The best order of 9 unequal ions on a ring

9 classical particles move on a circle of radius 1: 7 of kind A (charge q = 1) and 2 of kind B (charge q = 6). A pair at chord distance r adds qq′/r. Find the order in the ground state, and enclose its energy E₀.

Bounds, including the cost of other orders, are rounded outwards (lower ones down, upper ones up), and the closest rival's energy down and its slack up. Percentages come from the printed bounds.

Clusters first. Each pair is best off diametrically opposite, which gives AA 21 × 0.5, AB 14 × 3, BB 1 × 18. So E₀ ≥ 70.5. The sum of a triple's three such pair energies has the minimum (certified as below) AAA 1.732 (×35), AAB 7.158 (×42), ABB 26.110 (×7). Each pair lies in 7 triples, and dividing the total by 7 gives E₀ ≥ 77.71. The 126 clusters of 4, divided by 21, give 83.53. The 126 clusters of 5, divided by 35, give 88.61.

In a fixed cyclic order a pair's angle θ stays between 0 and 2π, and with r = 2 sin(θ/2) its energy has a second derivative of at least (1/8)qq′. Under shifts δ with Σqδ = 0, the pairs' Taylor terms ½ × (1/8)qq′(δ − δ′)² add up to (19/16)Σqδ², as Σq = 19. So trial angles with net torques G (per radian) bound their whole order by E ≥ E_trial − Σ (4/19)G²/q. Take AAAABAAAB at 0, 27.4, 54, 81.4, 136.7, 192.6, 220.7, 248.8, 304.7 degrees. For each later particle, a row gives the distance, the pair energy and the torque on that particle, each calculated from the angles.
A₁ | 0.474, 2.11115, 4.3301 | 0.908, 1.10134, 1.0808 | 1.304, 0.76676, 0.4457 | 1.859, 3.2277, 0.6406 | 1.988, 0.50304, −0.0278 | 1.875, 0.53328, −0.0989 | 1.65, 0.60598, −0.2075 | 0.928, 6.46455, −6.1697
A₂ | 0.46, 2.17344, 4.5972 | 0.908, 1.10134, 1.0808 | 1.631, 3.67812, 1.3045 | 1.983, 0.5042, 0.0327 | 1.987, 0.50339, −0.0293 | 1.871, 0.53451, −0.101 | 1.321, 4.54093, −2.5799
A₃ | 0.474, 2.11115, 4.3301 | 1.321, 4.54093, 2.5799 | 1.871, 0.53451, 0.101 | 1.987, 0.50339, 0.0293 | 1.983, 0.5042, −0.0327 | 1.631, 3.67812, −1.3045
A₄ | 0.928, 6.46455, 6.1697 | 1.65, 0.60598, 0.2075 | 1.875, 0.53328, 0.0989 | 1.988, 0.50304, 0.0278 | 1.859, 3.2277, −0.6406
B₅ | 0.937, 6.40067, 6.0316 | 1.338, 4.48343, 2.4897 | 1.659, 3.61653, 1.2174 | 1.989, 18.09915, 0.9511
A₆ | 0.486, 2.05957, 4.115 | 0.942, 1.06154, 0.994 | 1.659, 3.61653, 1.2174
A₇ | 0.486, 2.05957, 4.115 | 1.338, 4.48343, 2.4897
A₈ | 0.937, 6.40067, 6.0316
particle | G | slack
A₁ | 0.0067 | 9.5×10⁻⁶
A₂ | 0.0251 | 0.00013
A₃ | −0.0251 | 0.00013
A₄ | −0.0067 | 9.5×10⁻⁶
B₅ | 0.0049 | 8.4×10⁻⁷
A₆ | 0.0186 | 7.3×10⁻⁵
A₇ | 0 | 0
A₈ | −0.0186 | 7.3×10⁻⁵
B₉ | −0.0049 | 8.4×10⁻⁷
The rows' pair energies sum to 15.3138 + 13.03593 + 11.8723 + 11.33455 + 32.59978 + 6.73764 + 6.543 + 6.40067. The minimum for AAAABAAAB is therefore in [103.8372, 103.8377].

trial for AAAABAAAB | lower | upper | gap/E₀
equal spacing | 31 | 110 | 76%
equilibrium rounded to 5° | 100.0 | 104.0 | 3.9%
equilibrium rounded to 1° | 103.774 | 103.842 | 0.065%
equilibrium rounded to 0.1° | 103.83724 | 103.83769 | 0.00043%
Measured from the final upper bound, the cluster bounds leave 32%, 25%, 20% and 15%.

The closest rival, AAAAABAAB, taken at 0, 27, 53, 79, 106, 161, 218, 248, 305, has the torques −0.017, 0.063, 0, −0.063, 0.017, 0.003, 0.11, −0.11, −0.003, so it can't go below its energy less its slack, 103.960 − 0.007 = 103.953. Certifying all 4 orders (up to rotation and reflection) at their equilibria, in interval arithmetic, took under 0.01 s.
rank | order | spacings, each to the nearest degree | E, at least
1 | AAAABAAAB | 27, 27, 27, 55, 56, 28, 28, 56, 55 | 103.83765
2 | AAAAABAAB | 27, 26, 26, 27, 55, 57, 30, 57, 55 | 103.960
3 | AAAAAABAB | 27, 26, 25, 26, 27, 55, 60, 60, 55 | 104.255
4 | AAAAAAABB | 27, 25, 25, 25, 25, 27, 55, 96, 55 | 104.88
The first equilibrium's energy is at most 103.83766. So 103.83765 ≤ E₀ ≤ 103.83766, and the ground state is AAAABAAAB. Any inequivalent order costs at least 0.12 more, about 0.12% of E₀.